A one-dimensional atom A₂BC with contact forces

The real line holds two bosons A of mass 1 and charge −1, one particle B of mass 2 and charge −1 and a fixed centre C of charge 2. H = Σpᵢ²/2mᵢ + Σgᵢⱼδ(xᵢ − xⱼ) over six pairs (ħ = 1), with the charges' products g(AA) = 1, g(AB) = 1, g(AC) = −2 and g(BC) = −2. Is A₂BC stable, and where is the bottom E of its spectrum?

Decimal bounds, including those on the margin of stability, are rounded outwards (lower ones down, upper ones up). Percentages come from the printed bounds.

A pair of reduced mass μ has the cusp exp(−κ|x|), with κ = −μg: κ(AA) = −1 × 1/2 = −1/2, κ(AB) = −1 × 2/3 = −2/3, κ(AC) = 2 × 1 = 2 and κ(BC) = 2 × 2 = 4. So AC is bound at −½ × 2 × 2 = −2 and BC is bound at −½ × 4 × 2 = −4.

Share each particle's kinetic energy equally among its attractive pairs (one for A, one for B), which then have reduced masses μ(AC) = 1 and μ(BC) = 2. Dropping the AA and AB repulsion leaves E ≥ −Σμg²/2 = −8.

Barta: E is at least the least Hψ/ψ of any positive ψ. The product ψ of the six cusps cancels every δ, and decays in each gap at the rate a = Σκ of the pairs spanning it. With vᵢ = −∂ᵢ ln ψ/mᵢ, the six orderings up to reflection have
ordering | a | v | Hψ/ψ = −Σ½mv² | probability
AABC | 5/6, 8/3, 8 | −5/6, −11/6, −8/3, 0 | −25/72 − 121/72 − 64/9 = −329/36 | 145/1693
AACB | 5/6, 8/3, 8/3 | −5/6, −11/6, 0, 4/3 | −25/72 − 121/72 − 16/9 = −137/36 | 435/1693
ABAC | 5/6, 29/6, 8 | −5/6, −2, −19/6, 0 | −25/72 − 4 − 361/72 = −337/36 | 80/1693
ABCA | 5/6, 29/6, 5/6 | −5/6, −2, 0, 5/6 | −25/72 − 4 − 25/72 = −169/36 | 768/1693
ACAB | 5/6, 29/6, 8/3 | −5/6, 0, 13/6, 4/3 | −25/72 − 169/72 − 16/9 = −161/36 | 240/1693
BAAC | 8/3, 29/6, 8 | −4/3, −13/6, −19/6, 0 | −16/9 − 169/72 − 361/72 = −329/36 | 25/1693
The least value, in ABAC, proves E ≥ −337/36 ≥ −9.3612. The probabilities go as 1/Πa, and averaging gives E ≤ −5.1013.

The v need not be a gradient. Squaring ∂ᵢ + mᵢvᵢ proves E ≥ −max Σ½mv² whenever the separation speeds of two neighbours, before and after their exchange, add up to at least −2g: −2 for AA, −2 for AB, 4 for AC and 4 for BC. The centre C keeps v = 0. The optimum rounds to this, with v reversed and negated in mirror images.
ordering | v | Σ½mv²
AABC | −0.35, −1.35, −2.09, 0 | 5.3406
AACB | −0.72, −1.72, 0, 1.91 | 5.3865
ABAC | −0.41, −1.36, −2.62, 0 | 5.36585
ABCA | −0.91, −2, 0, 1.38 | 5.36625
ACAB | −1.33, 0, 2.28, 1.37 | 5.36055
BAAC | −0.62, −1.67, −2.67, 0 | 5.3433
In ABCA, for instance, AB has −1.09 − 0.91 = −2 with BACA, BC has 2 + 2 = 4 with ACBA and CA has 1.38 + 2.62 = 4 with ABAC. Hence E ≥ −5.3865.

For an upper bound, let the rate in a gap depend freely on the two groups that it separates: a = 1 for A–ABC, 3.1 for B–A₂C, 7.4 for C–A₂B, 2.7 for A₂–BC and 5 for AB–AC.
ordering | probability, rounded to sum to 1 | v | Σ½mv² | contacts Σga
AABC | 0.1066 | −1, −1.7, −2.35, 0 | 7.468 | 1 + 2.7 − 14.8 = −11.1
AACB | 0.2543 | −1, −1.7, 0, 1.55 | 4.348 | 1 − 5.4 − 6.2 = −10.6
ABAC | 0.0575 | −1, −2, −2.4, 0 | 7.380 | 1 + 5 − 14.8 = −8.8
ABCA | 0.4257 | −1, −2, 0, 1 | 5.000 | 1 − 10 − 2 = −11
ACAB | 0.1373 | −1, 0, 1.9, 1.55 | 4.708 | −2 − 10 + 3.1 = −8.9
BAAC | 0.0186 | −1.55, −1.9, −2.4, 0 | 7.088 | 3.1 + 5 − 14.8 = −6.7
The unrounded entries give E ≤ −5.1817, and sums of 3, 8 and 24 such functions, with identical particles told apart and then symmetrized, give −5.2195, −5.2367 and −5.2505 (1.4 s).

Against E ≤ −5.2505, relative gaps are 52% for shared kinetic energy, 78% for Barta and 2.2% for the unrounded v, whose bound is −5.3658 (20 ms). Dropping the AA repulsion lowers that to −5.886. Dropping the AB repulsion lowers that to −7.183. Uncertified, the optimum's multipliers (and the trial state) give probability 0.361 (0.403) to ABCA, 0.246 (0.252) to AACB and 0.159 (0.130) to AABC, the trial state's three likeliest orderings, while ⟨δ⟩ is 0.32 (0.41) for AA, 0.63 (0.72) for AB, 1.26 (1.24) for AC and 3.65 (3.69) for BC.

The same bound on the fragments gives thresholds of at least −4.9262 for A + ABC, −4 for A₂ + BC, at least −3.1888 for B + A₂C, −2 for AB + AC and 0 for C + A₂B. So A₂BC is stable, by at least 0.3243, or about 6.2% of |E|.